A lower bound worked in full for H₂SiCl⁻ with Si–H at 3.1 Å, (4e, 4o)

The model geometry is Cs, with these bond lengths in Å: Si–Cl 2.25; each Si–H 1.55. Angles: H1–Si–H2 91°, H1–Si–Cl 96°. From there Si–H1 and Si–H2 are set to 3.1 Å, the pieces moving rigidly. H is the Coulomb Hamiltonian of 4 electrons in the 4 natural orbitals of a ¹A′ CASSCF/cc-pVDZ solution, with 15 inner orbitals (12 a′, 3 a″) kept full.

Orbitals (Cs labels; main atomic weights):
1 (a″): σ(Si–H); H 1s 62%, Si 3p 35%
2 (a′): σ(Si–H); H 1s 60%, Si 3p 37%
3 (a′): σ*(Si–H); Si 3p 57%, H 1s 38%
4 (a″): σ*(Si–H); Si 3p 59%, H 1s 37%

With E_pq = Σ_σ a†_pσ a_qσ, and leaving out the constant energy of the nuclei and inner orbitals, H = Σ h_pq E_pq + ½ Σ (pq|rs)(E_pq E_rs − δ_qr E_ps). The integrals below, rounded to whole millihartrees (mEh), define this finite model, whose lower bounds say nothing about the continuum. Those not related to them by permutation symmetry are zero.
h₁₁ = −796, h₂₂ = −789, h₃₃ = −684, h₄₄ = −673, h₁₄ = 60, h₂₃ = 58
(11|11) = 267, (22|22) = 263, (33|33) = 285, (44|44) = 280, (11|22) = 260, (11|33) = 258, (11|44) = 262, (22|33) = 264, (22|44) = 253, (33|44) = 267
(12|12) = 101, (13|13) = 61, (14|14) = 87, (23|23) = 86, (24|24) = 60, (34|34) = 66
(11|14) = −31, (11|23) = −37, (12|13) = −68, (12|24) = −68, (12|34) = 78, (13|24) = 60, (13|34) = −52, (14|22) = −34, (14|23) = 78, (14|33) = −10, (14|44) = 3, (22|23) = −27, (23|33) = 1, (23|44) = −8, (24|34) = −52

Enclose its lowest singlet energy E by a trial state and a certificate short enough to check.

Energy bounds are rounded outwards (lower ones down, upper ones up), and floors on eigenvalues and the certificate's constant are rounded down. Gaps come from the printed energies.

The determinant Φ with occupations |2200⟩ has E₀ = 2h₁₁ + 2h₂₂ + (11|11) + (22|22) + 4(11|22) − 2(12|12) = −1802. These orthogonal functions have its spin:
E₃₂²Φ/2, with coupling to Φ (23|23) = 86, lies −2h₂₂ + 2h₃₃ − (22|22) + (33|33) − 4(11|22) + 4(11|33) + 2(12|12) − 2(13|13) = 304 above it
E₄₁²Φ/2, with coupling to Φ (14|14) = 87, lies −2h₁₁ + 2h₄₄ − (11|11) + (44|44) − 4(11|22) + 4(22|44) + 2(12|12) − 2(24|24) = 313 above it
E₃₁E₄₂Φ, with squared norm 4 and coupling to Φ 4(13|24) − 2(14|23) = 84
E₃₁²E₄₂²Φ/4, with coupling to Φ 0
On Φ and these, H − E₀ has the lower triangle [0; 86, 304; 87, 0, 313; 84, −312, −312, 1500; 0, 87, 86, 84, 589]. The coefficients 1, −0.4, −0.39, −0.19, 0.12 give E ≤ −1802 − 123.5955/1.4709 ≤ −1886.02. Full CI, which is numerically exact, gives E ≤ −1922.458, so the correlation energy E₀ − E is 120.458 mEh.

On 4 electrons, H is a sum over pairs of K = (h + h′)/3 + v, where h and h′ act on the pair's two electrons and v is their repulsion. A singlet has on average 3 singlet and 3 triplet pairs. Each costs at least K's lowest eigenvalue for its spin (the D condition). The normalized pair 11 has 2×(−796)/3 + 267 = −263.7, and 12 has (−796 − 789)/3 + 260 ± 101. Here are K's blocks, as rounded lower triangles, each with a floor on its eigenvalues that was proved by exact elimination.
Singlet 11, 14, 22, 23, 33, 44: [−263.7; −15.6, −140.7; 101.0, −96.2, −263.0; −96.2, 138.0, −10.8, −141.0; 61.0, −73.5, 86.0, 28.8, −171.0; 87.0, 32.5, 60.0, −73.5, 66.0, −168.7] ≥ −422.7
Singlet 12, 13, 24, 34: [−167.3; −85.7, −174.3; −82.0, 156.0, −174.3; 138.0, −42.0, −40.7, −119.3] ≥ −330.5
Triplet 12, 13, 24, 34: [−369.3; 50.3, −296.3; −54.0, 0, −294.3; −18.0, −62.0, 63.3, −251.3] ≥ −422.5
Triplet 14, 23: [−314.7; 18.0, −313.0] ≥ −331.9
So E ≥ −3×422.7 − 3×422.5 = −2535.6, a gap of 509% of the correlation energy.

Holes give the Q condition. The full shell has the Fock elements F₁₁ = −796 + 267 + 2×260 − 101 + 2×258 − 61 + 2×262 − 87 = 782, F₂₂ = −789 + 263 + 2×260 − 101 + 2×264 − 86 + 2×253 − 60 = 781, F₃₃ = −684 + 285 + 2×258 − 61 + 2×264 − 86 + 2×267 − 66 = 966, F₄₄ = −673 + 280 + 2×262 − 87 + 2×253 − 60 + 2×267 − 66 = 958, F₁₄ = 64 and F₂₃ = 62, and the energy tr(h + F) = 545. Its 4 holes have −F for h and the same repulsion, and form 3 singlet and 3 triplet pairs.
Singlet 11, 14, 22, 23, 33, 44: [−254.3; −74.0, −231.0; 101.0, −96.2, −257.7; −96.2, 138.0, −67.4, −232.3; 61.0, −73.5, 86.0, −27.8, −359.0; 87.0, −25.9, 60.0, −73.5, 66.0, −358.7] ≥ −452.7
Singlet 12, 13, 24, 34: [−160.0; −125.7, −263.7; −123.3, 156.0, −266.7; 138.0, −83.3, −80.7, −308.3] ≥ −421.3
Triplet 12, 13, 24, 34: [−362.0; 10.3, −385.7; −12.7, 0, −386.7; −18.0, −20.7, 23.3, −440.3] ≥ −455.7
Triplet 14, 23: [−405.0; 18.0, −404.3] ≥ −422.7
So E ≥ 545 − 3×452.7 − 3×455.7 = −2180.2, a gap of 214%.

Subtracting squares first does better. Let γ_pq = ⟨E_pq⟩ and Γ_pq,rs = Σ_στ ⟨a†_pσ a†_qτ a_sτ a_rσ⟩ = Γ_qp,sr = Γ_rs,pq in a real state, so that ⟨H⟩ = Σ h_pq γ_pq + ½ Σ (pr|qs) Γ_pq,rs. ‖B‖² is ⟨B†B⟩ summed over any spin components, and P†_pq = a†_p↑a†_q↓ + a†_q↑a†_p↓ (one term if p = q).
s₁ = ‖P†₁₂ − 0.78P†₁₃ − 0.76P†₂₄ + 0.53P†₃₄‖² = 4.9338 − 1.6084γ₁₁ − 1.5776γ₂₂ − 0.8893γ₃₃ − 0.8585γ₄₄ + 2.3468γ₁₄ + 2.3656γ₂₃ + Γ₁₂,₁₂ + Γ₁₂,₂₁ + 0.6084Γ₁₃,₁₃ + 0.6084Γ₁₃,₃₁ + 0.5776Γ₂₄,₂₄ + 0.5776Γ₂₄,₄₂ + 0.2809Γ₃₄,₃₄ + 0.2809Γ₃₄,₄₃ − 1.56Γ₁₂,₁₃ − 1.52Γ₁₂,₂₄ − 1.56Γ₁₂,₃₁ + 1.06Γ₁₂,₃₄ − 1.52Γ₁₂,₄₂ + 1.06Γ₁₂,₄₃ + 1.1856Γ₁₃,₂₄ − 0.8268Γ₁₃,₃₄ + 1.1856Γ₁₃,₄₂ − 0.8268Γ₁₃,₄₃ − 0.8056Γ₂₄,₃₄ − 0.8056Γ₂₄,₄₃
s₂ = ‖P†₁₁ + 0.91P†₂₂ + 0.47P†₃₃ + 0.43P†₄₄‖² = 2.2339 − γ₁₁ − 0.8281γ₂₂ − 0.2209γ₃₃ − 0.1849γ₄₄ + 0.5Γ₁₁,₁₁ + 0.41405Γ₂₂,₂₂ + 0.11045Γ₃₃,₃₃ + 0.09245Γ₄₄,₄₄ + 0.91Γ₁₁,₂₂ + 0.47Γ₁₁,₃₃ + 0.43Γ₁₁,₄₄ + 0.4277Γ₂₂,₃₃ + 0.3913Γ₂₂,₄₄ + 0.2021Γ₃₃,₄₄
s₃ = ‖P†₁₄ + 0.85P†₂₃ − 0.84P†₂₂ − 0.82P†₁₁‖² = 4.823 − 1.6724γ₁₁ − 1.4281γ₂₂ − 0.7225γ₃₃ − γ₄₄ + 1.64γ₁₄ + 1.428γ₂₃ + 0.3362Γ₁₁,₁₁ + Γ₁₄,₁₄ + Γ₁₄,₄₁ + 0.3528Γ₂₂,₂₂ + 0.7225Γ₂₃,₂₃ + 0.7225Γ₂₃,₃₂ − 1.64Γ₁₁,₁₄ + 0.6888Γ₁₁,₂₂ − 1.394Γ₁₁,₂₃ − 1.68Γ₁₄,₂₂ + 1.7Γ₁₄,₂₃ + 1.7Γ₁₄,₃₂ − 1.428Γ₂₂,₂₃
s₄ = ‖E₂₃ + 0.87E₁₄ + 0.49E₃₂ + 0.48E₄₁‖² = 0.2304γ₁₁ + 0.2401γ₂₂ + γ₃₃ + 0.7569γ₄₄ + 0.9873Γ₁₄,₄₁ + 1.2401Γ₂₃,₃₂ + 0.8352Γ₁₁,₄₄ + 1.8126Γ₁₂,₄₃ + 2.2104Γ₁₃,₄₂ + 0.98Γ₂₂,₃₃
s₅ = ‖E₁₃ − 0.91E₂₁ − 0.7E₄₃ − 0.67E₃₄‖² = 0.8281γ₁₁ + 1.49γ₃₃ + 0.4489γ₄₄ + 0.8281Γ₁₂,₂₁ + Γ₁₃,₃₁ + 0.9389Γ₃₄,₄₃ − 1.82Γ₁₁,₂₃ + 1.2194Γ₁₃,₂₄ − 1.4Γ₁₃,₃₄ + 1.274Γ₁₄,₂₃ − 1.34Γ₁₄,₃₃ + 0.938Γ₃₃,₄₄
s₆ = ‖P†₂₂ − 0.92P†₂₃ − 0.61P†₁₄ + 0.44P†₃₃‖² = 3.6306 − 0.3721γ₁₁ − 1.8464γ₂₂ − 1.04γ₃₃ − 0.3721γ₄₄ + 2.6496γ₂₃ + 0.3721Γ₁₄,₁₄ + 0.3721Γ₁₄,₄₁ + 0.5Γ₂₂,₂₂ + 0.8464Γ₂₃,₂₃ + 0.8464Γ₂₃,₃₂ + 0.0968Γ₃₃,₃₃ − 1.22Γ₁₄,₂₂ + 1.1224Γ₁₄,₂₃ + 1.1224Γ₁₄,₃₂ − 0.5368Γ₁₄,₃₃ − 1.84Γ₂₂,₂₃ + 0.44Γ₂₂,₃₃ − 0.8096Γ₂₃,₃₃
s₇ = ‖E₂₄ − 0.77E₃₄ − 0.52E₁₂ + 0.23E₄₂‖² = 0.3233γ₂₂ + 1.5929γ₄₄ + 0.2704Γ₁₂,₂₁ + 1.0529Γ₂₄,₄₂ + 0.5929Γ₃₄,₄₃ − 0.2392Γ₁₂,₂₄ − 1.04Γ₁₄,₂₂ + 0.8008Γ₁₄,₂₃ + 0.46Γ₂₂,₄₄ − 0.3542Γ₂₃,₄₄ − 1.54Γ₂₄,₄₃
s₈ = ‖P†₁₁ − 0.94P†₁₄ − 0.5P†₂₃ + 0.46P†₄₄‖² = 3.4788 − 1.8836γ₁₁ − 0.25γ₂₂ − 0.25γ₃₃ − 1.0952γ₄₄ + 2.7448γ₁₄ + 0.5Γ₁₁,₁₁ + 0.8836Γ₁₄,₁₄ + 0.8836Γ₁₄,₄₁ + 0.25Γ₂₃,₂₃ + 0.25Γ₂₃,₃₂ + 0.1058Γ₄₄,₄₄ − 1.88Γ₁₁,₁₄ − Γ₁₁,₂₃ + 0.46Γ₁₁,₄₄ + 0.94Γ₁₄,₂₃ + 0.94Γ₁₄,₃₂ − 0.8648Γ₁₄,₄₄ − 0.46Γ₂₃,₄₄
s₉ = ‖P†₁₂ + 0.8P†₁₃ + 0.67P†₂₄ + 0.24P†₃₄‖² = 4.293 − 1.64γ₁₁ − 1.4489γ₂₂ − 0.6976γ₃₃ − 0.5065γ₄₄ − 1.724γ₁₄ − 1.9216γ₂₃ + Γ₁₂,₁₂ + Γ₁₂,₂₁ + 0.64Γ₁₃,₁₃ + 0.64Γ₁₃,₃₁ + 0.4489Γ₂₄,₂₄ + 0.4489Γ₂₄,₄₂ + 0.0576Γ₃₄,₃₄ + 0.0576Γ₃₄,₄₃ + 1.6Γ₁₂,₁₃ + 1.34Γ₁₂,₂₄ + 1.6Γ₁₂,₃₁ + 0.48Γ₁₂,₃₄ + 1.34Γ₁₂,₄₂ + 0.48Γ₁₂,₄₃ + 1.072Γ₁₃,₂₄ + 0.384Γ₁₃,₃₄ + 1.072Γ₁₃,₄₂ + 0.384Γ₁₃,₄₃ + 0.3216Γ₂₄,₃₄ + 0.3216Γ₂₄,₄₃
s₁₀ = ‖E₁₄ − 0.9E₂₃ + 0.1E₄₁ − 0.04E₃₂‖² = 0.01γ₁₁ + 0.0016γ₂₂ + 0.81γ₃₃ + γ₄₄ + 1.01Γ₁₄,₄₁ + 0.8116Γ₂₃,₃₂ + 0.2Γ₁₁,₄₄ − 0.26Γ₁₂,₄₃ − 1.808Γ₁₃,₄₂ + 0.072Γ₂₂,₃₃

In ⟨H⟩ − 90.4s₁ − 63.8s₂ − 37.2s₃ − 20s₄ − 14s₅ − 16s₆ − 17s₇ − 16s₈ − 4.4s₉ − 3s₁₀, these coefficients change:
constant: −4.9338×90.4 − 2.2339×63.8 − 4.823×37.2 − 3.6306×16 − 3.4788×16 − 4.293×4.4 ≥ −900.6
γ₁₁: −796 + 1.6084×90.4 + 63.8 + 1.6724×37.2 − 0.2304×20 − 0.8281×14 + 0.3721×16 + 1.8836×16 + 1.64×4.4 − 0.01×3 ≈ −497.51
γ₂₂: −789 + 1.5776×90.4 + 0.8281×63.8 + 1.4281×37.2 − 0.2401×20 + 1.8464×16 − 0.3233×17 + 0.25×16 + 1.4489×4.4 − 0.0016×3 ≈ −510.81
γ₃₃: −684 + 0.8893×90.4 + 0.2209×63.8 + 0.7225×37.2 − 20 − 1.49×14 + 1.04×16 + 0.25×16 + 0.6976×4.4 − 0.81×3 ≈ −582.22
γ₄₄: −673 + 0.8585×90.4 + 0.1849×63.8 + 37.2 − 0.7569×20 − 0.4489×14 + 0.3721×16 − 1.5929×17 + 1.0952×16 + 0.5065×4.4 − 3 ≈ −572.19
γ₁₄: 120 − 2.3468×90.4 − 1.64×37.2 − 2.7448×16 + 1.724×4.4 ≈ −189.49
γ₂₃: 116 − 2.3656×90.4 − 1.428×37.2 − 2.6496×16 + 1.9216×4.4 ≈ −184.91
Γ₁₁,₁₁: 133.5 − 0.5×63.8 − 0.3362×37.2 − 0.5×16 ≈ 81.09
Γ₁₂,₁₂: 260 − 90.4 − 4.4 = 165.2
Γ₁₂,₂₁: 101 − 90.4 − 0.8281×14 − 0.2704×17 − 4.4 ≈ −9.99
Γ₁₃,₁₃: 258 − 0.6084×90.4 − 0.64×4.4 ≈ 200.18
Γ₁₃,₃₁: 61 − 0.6084×90.4 − 14 − 0.64×4.4 ≈ −10.82
Γ₁₄,₁₄: 262 − 37.2 − 0.3721×16 − 0.8836×16 ≈ 204.71
Γ₁₄,₄₁: 87 − 37.2 − 0.9873×20 − 0.3721×16 − 0.8836×16 − 1.01×3 ≈ 6.93
Γ₂₂,₂₂: 131.5 − 0.41405×63.8 − 0.3528×37.2 − 0.5×16 ≈ 83.96
Γ₂₃,₂₃: 264 − 0.7225×37.2 − 0.8464×16 − 0.25×16 ≈ 219.58
Γ₂₃,₃₂: 86 − 0.7225×37.2 − 1.2401×20 − 0.8464×16 − 0.25×16 − 0.8116×3 ≈ 14.34
Γ₂₄,₂₄: 253 − 0.5776×90.4 − 0.4489×4.4 ≈ 198.81
Γ₂₄,₄₂: 60 − 0.5776×90.4 − 1.0529×17 − 0.4489×4.4 ≈ −12.09
Γ₃₃,₃₃: 142.5 − 0.11045×63.8 − 0.0968×16 ≈ 133.9
Γ₃₄,₃₄: 267 − 0.2809×90.4 − 0.0576×4.4 ≈ 241.35
Γ₃₄,₄₃: 66 − 0.2809×90.4 − 0.9389×14 − 0.5929×17 − 0.0576×4.4 ≈ 17.13
Γ₄₄,₄₄: 140 − 0.09245×63.8 − 0.1058×16 ≈ 132.41
Γ₁₁,₁₄: −62 + 1.64×37.2 + 1.88×16 ≈ 29.09
Γ₁₁,₂₂: 101 − 0.91×63.8 − 0.6888×37.2 ≈ 17.32
Γ₁₁,₂₃: −136 + 1.394×37.2 + 1.82×14 + 16 ≈ −42.66
Γ₁₁,₃₃: 61 − 0.47×63.8 ≈ 31.01
Γ₁₁,₄₄: 87 − 0.43×63.8 − 0.8352×20 − 0.46×16 − 0.2×3 ≈ 34.9
Γ₁₂,₁₃: −74 + 1.56×90.4 − 1.6×4.4 ≈ 59.98
Γ₁₂,₂₄: −136 + 1.52×90.4 + 0.2392×17 − 1.34×4.4 ≈ −0.42
Γ₁₂,₃₁: −136 + 1.56×90.4 − 1.6×4.4 ≈ −2.02
Γ₁₂,₃₄: 120 − 1.06×90.4 − 0.48×4.4 ≈ 22.06
Γ₁₂,₄₂: −68 + 1.52×90.4 − 1.34×4.4 ≈ 63.51
Γ₁₂,₄₃: 156 − 1.06×90.4 − 1.8126×20 − 0.48×4.4 + 0.26×3 ≈ 22.59
Γ₁₃,₂₄: 156 − 1.1856×90.4 − 1.2194×14 − 1.072×4.4 ≈ 27.03
Γ₁₃,₃₄: −104 + 0.8268×90.4 + 1.4×14 − 0.384×4.4 ≈ −11.35
Γ₁₃,₄₂: 156 − 1.1856×90.4 − 2.2104×20 − 1.072×4.4 + 1.808×3 ≈ 5.32
Γ₁₃,₄₃: −20 + 0.8268×90.4 − 0.384×4.4 ≈ 53.05
Γ₁₄,₂₂: −136 + 1.68×37.2 + 1.22×16 + 1.04×17 ≈ −36.3
Γ₁₄,₂₃: 156 − 1.7×37.2 − 1.274×14 − 1.1224×16 − 0.8008×17 − 0.94×16 ≈ 28.31
Γ₁₄,₃₂: 120 − 1.7×37.2 − 1.1224×16 − 0.94×16 ≈ 23.76
Γ₁₄,₃₃: −104 + 1.34×14 + 0.5368×16 ≈ −76.65
Γ₁₄,₄₄: 6 + 0.8648×16 ≈ 19.84
Γ₂₂,₂₃: −54 + 1.428×37.2 + 1.84×16 ≈ 28.56
Γ₂₂,₃₃: 86 − 0.4277×63.8 − 0.98×20 − 0.44×16 − 0.072×3 ≈ 31.86
Γ₂₂,₄₄: 60 − 0.3913×63.8 − 0.46×17 ≈ 27.22
Γ₂₃,₃₃: 2 + 0.8096×16 ≈ 14.95
Γ₂₃,₄₄: −104 + 0.3542×17 + 0.46×16 ≈ −90.62
Γ₂₄,₃₄: −16 + 0.8056×90.4 − 0.3216×4.4 ≈ 55.41
Γ₂₄,₄₃: −104 + 0.8056×90.4 + 1.54×17 − 0.3216×4.4 ≈ −6.41
Γ₃₃,₄₄: 66 − 0.2021×63.8 − 0.938×14 ≈ 39.97
Sharing each, unrounded, among its equal moments gives new integrals, and a new K.
Singlet 11, 14, 22, 23, 33, 44: [−169.49; −24.09, −144.93; 17.32, −25.67, −172.62; −30.17, 26.04, −23.39, −130.42; 31.01, −54.20, 31.86, −33.01, −120.34; 34.90, −30.64, 27.22, −64.08, 39.97, −116.64] ≥ −189.26
Singlet 12, 13, 24, 34: [−180.90; −1.83, −170.54; −0.04, 16.18, −174.28; 22.33, −10.73, −6.32, −126.32] ≥ −189.28
Triplet 12, 13, 24, 34: [−160.92; 0.18, −148.91; −0.39, 10.86, −150.10; −0.26, −0.62, 0.09, −160.58] ≥ −161.14
Triplet 14, 23: [−158.79; 2.28, −159.11] ≥ −161.24
So E ≥ −900.6 − 3×189.28 − 3×161.24 = −1952.16, a gap of 25%, and with the short trial state −1952.16 ≤ E ≤ −1886.02.

What each square buys, with the weights optimized afresh each time:
square | E ≥ with those up to it | E ≥ with all but it
s₁ | −2128 | −2182
s₂ | −2045.6 | −2009.8
s₃ | −2008.6 | −2004.2
s₄ | −1979.7 | −2000.0
s₅ | −1976.9 | −1977.0
s₆ | −1970.3 | −1972.4
s₇ | −1965.9 | −1968.5
s₈ | −1956.7 | −1965.9
s₉ | −1954.0 | −1956.7
s₁₀ | −1951.0 | −1954.0

A semidefinite program over all squares of aa, a†a† and a†a (DQG) certifies −1924.67 (a gap of 1.8%, in 0.02 s). Adding T1 and T2′, the sums of two squares of cubic operators whose three-electron terms cancel, gives −1922.597 (a gap of 0.12%, in 0.05 s).